Ground-state conditions on ⟨X⟩ for the transverse-field Ising ferromagnet on the square-octagon lattice, J = (−1, −0.3), h = 1.5

Spins 1/2 with Pauli matrices X, Y, Z sit on the infinite square-octagon lattice (4.8²). Its 2D cell has four sites (A1 to A4), and A4(0,−1) is A4 shifted by (0,−1) cells. Each cell's six bonds form two symmetry classes:
class 1, J₁ = −1: A1–A2, A1–A3, A2–A4, A3–A4 (making squares)
class 2, J₂ = −0.3: A1–A4(0,−1), A2–A3(1,0) (making dimers)
H = Σ J ZᵢZⱼ − h Σ Xᵢ counts each bond once, with h = 1.5. Bound x, the mean of ⟨X⟩ over the sites, from both sides, for every periodic state that has the least energy per site, e.

Bounds and ranges are rounded outwards (lower ends down, upper ends up). Widths and percentages come from the printed numbers.

Let z₁, z₂ be the means of ⟨ZZ⟩ over each class and x that of ⟨X⟩ over the sites. Then e = −z₁ − 0.15 z₂ − 1.5 x. A ground state is stationary, ⟨[H, O]⟩ = 0 for any local O. It is also stable, ⟨P†[H, P]⟩ ≥ 0, as no local operator P can lower its energy (Bratteli–Kishimoto–Robinson). Both conditions are linear in the state, so they survive averaging over symmetries.

Call A1 site 0 and its neighbours A2, A3, A4(0,−1) sites 1 to 3. Then
  [H, Z₀]/2i = 1.5 Y₀
  [H, Y₀]/2i = −1.5 Z₀ + X₀Z₁ + X₀Z₂ + 0.3 X₀Z₃
For P = aZ₀ + ibY₀, stability reads a²(1.5 x) + 2ab(1.5) + b²(1.5 x + 2z₁ + 0.3 z₂) ≥ 0 for all real a and b. So x > 0 and, since |⟨ZZ⟩| ≤ 1, the determinant gives 1.5 x² + 2.3 x ≥ 1.5. That alone proves x ≥ 0.493.
Stationarity of Y₀Z₁, with equivalent strings merged, is
  x + 1.5 ⟨Y₀Y₁⟩ − 1.5 z₁ + ⟨X₀Z₁Z₂⟩ + 0.3 ⟨X₀Z₁Z₃⟩ = 0.

Any state bounds e from above. These repeat a unit along the given cell vectors, perhaps with commuting or disjoint gates on top, so that interval arithmetic can evaluate them on the infinite lattice.
optimized unit | repeated by | e ≤
four unentangled spins | (1,0) (0,1) | −1.6391
four spins with 6 commuting gates exp(−iθSᶻSᶻ), one a bond, in local axes | (1,0) (0,1) | −1.6757
one 16-site cluster | (2,0) (1,−2) | −1.6955
one 16-site cluster joined by three 4-site gates | (2,0) (1,−2) | −1.6988

The matrix ⟨P†Q⟩ over any list of operators is positive semidefinite in every state. A ground state averaged over symmetries keeps its energy, so entries can be equated under translations and 8 point operations, and many vanish or coincide by spin symmetries and time reversal. Optimizing over the remaining entries, or moments, is a semidefinite program, whose dual certificate is verified in interval arithmetic. The list is centred on A1, with 1 included, and reach is the sum of an operator's sites' distances from the centre, in bonds. This positivity uses X, Y, Z to reach 4 (84); H's own bond strings to reach 7 (33); other Pauli strings on bonds to reach 3 (72); products of spins two steps apart to reach 2 (72). Stability uses X, Y, Z to reach 3 (51); bond strings to reach 1 (27). The equations come from those short products O of two listed operators whose commutator needs no new moment. Each row minimizes and maximizes x, and also e where no trial energy is assumed.
row | constraints | moments | equations | x | width, of the possible 2 | e | seconds for x
1 | positivity, and e at most the unentangled state's | 1331 | 0 | 0.520 to 0.968 | 22% | ≥ −1.7050 | 3
2 | positivity, and e at most the best trial state's | 1331 | 0 | 0.723 to 0.874 | 7.6% | ≥ −1.7050 | 3
3 | positivity and stationarity, with no trial state | 1331 | 66 | −0.846 to 0.846 | 85% | −1.7044 to 1.7044 | 3
4 | row 3, and stability for P on one site | 1331 | 66 | 0.638 to 0.846 | 10% | −1.7044 to −1.5365 | 3
5 | row 3, and stability for sums of one-site operators | 1345 | 75 | 0.676 to 0.846 | 8.5% | −1.7044 to −1.6162 | 4
6 | row 5, with bond strings in those sums | 1471 | 123 | 0.772 to 0.844 | 3.6% | −1.7044 to −1.6930 | 6
7 | row 6 without stationarity | 1471 | 0 | 0.753 to 0.850 | 4.9% | −1.7050 to −1.6882 | 5
8 | row 6, and e at most the best trial state's | 1471 | 123 | 0.773 to 0.844 | 3.6% | ≥ −1.7044 | 6
9 | row 8 with longer lists | 3593 | 437 | 0.785 to 0.841* | 2.8% | ≥ −1.7030 | 72

A * marks a valid bound from a solve that stopped short. Row 9 takes X, Y, Z to reach 5 (123); three-spin products to reach 2 (81) for positivity and X, Y, Z to reach 4 (84); bond strings to reach 3 (81) for stability. The trial energy alone (row 2) leaves a window of 0.151, stability and stationarity alone (row 6) leave 0.072, and together (row 8) they leave 0.071. With no wavefunction at all, the conditions prove e ≤ −1.6930, which beats the unentangled state but not the best one.

The rows' certificates aren't printed. Row 9 gives the best lower bound on e, and a trial state the best upper one. So −1.7030 ≤ e ≤ −1.6988, which is 0.0597 to 0.0639 below the unentangled state's −1.6391. Quantum Monte Carlo on 1024 sites at temperature 1/10 gives an uncertified −1.7016 ± 0.0004.
The result is 0.785 ≤ x ≤ 0.841, from row 9. The unentangled state has 0.652, which is ruled out, and the best trial state has 0.840. Row 8 also bounds other symmetry-averaged means:
mean | proved range
z₁ | 0.417 to 0.491
z₂ | 0.111 to 0.325
ZZ on A1–A4 (2 steps apart) | 0.325 to 0.421
ZZ on A1–A2(−1,0) (2 steps apart) | 0.053 to 0.295
ZZ on A1–A1(1,0) (3 steps apart) | 0.016 to 0.286
ZZ on A1–A1(0,1) (3 steps apart) | 0.032 to 0.291

At other fields, row 6 needs no trial state to give:
h | x | e | width of e's range, relative to its lower end
0.5 | 0.221 to 0.321 | −1.2050 to −0.9574 | 21%
1 | 0.469 to 0.660 | −1.3791 to −1.2839 | 6.9%
2 | 0.915 to 0.919 | −2.1427 to −2.1420 | 0.033%
2.5 | 0.950 to 0.952 | −2.6108 to −2.6106 | 0.0077%
3.5 | 0.976 to 0.977 | −3.5770 to −3.5769 | 0.0028%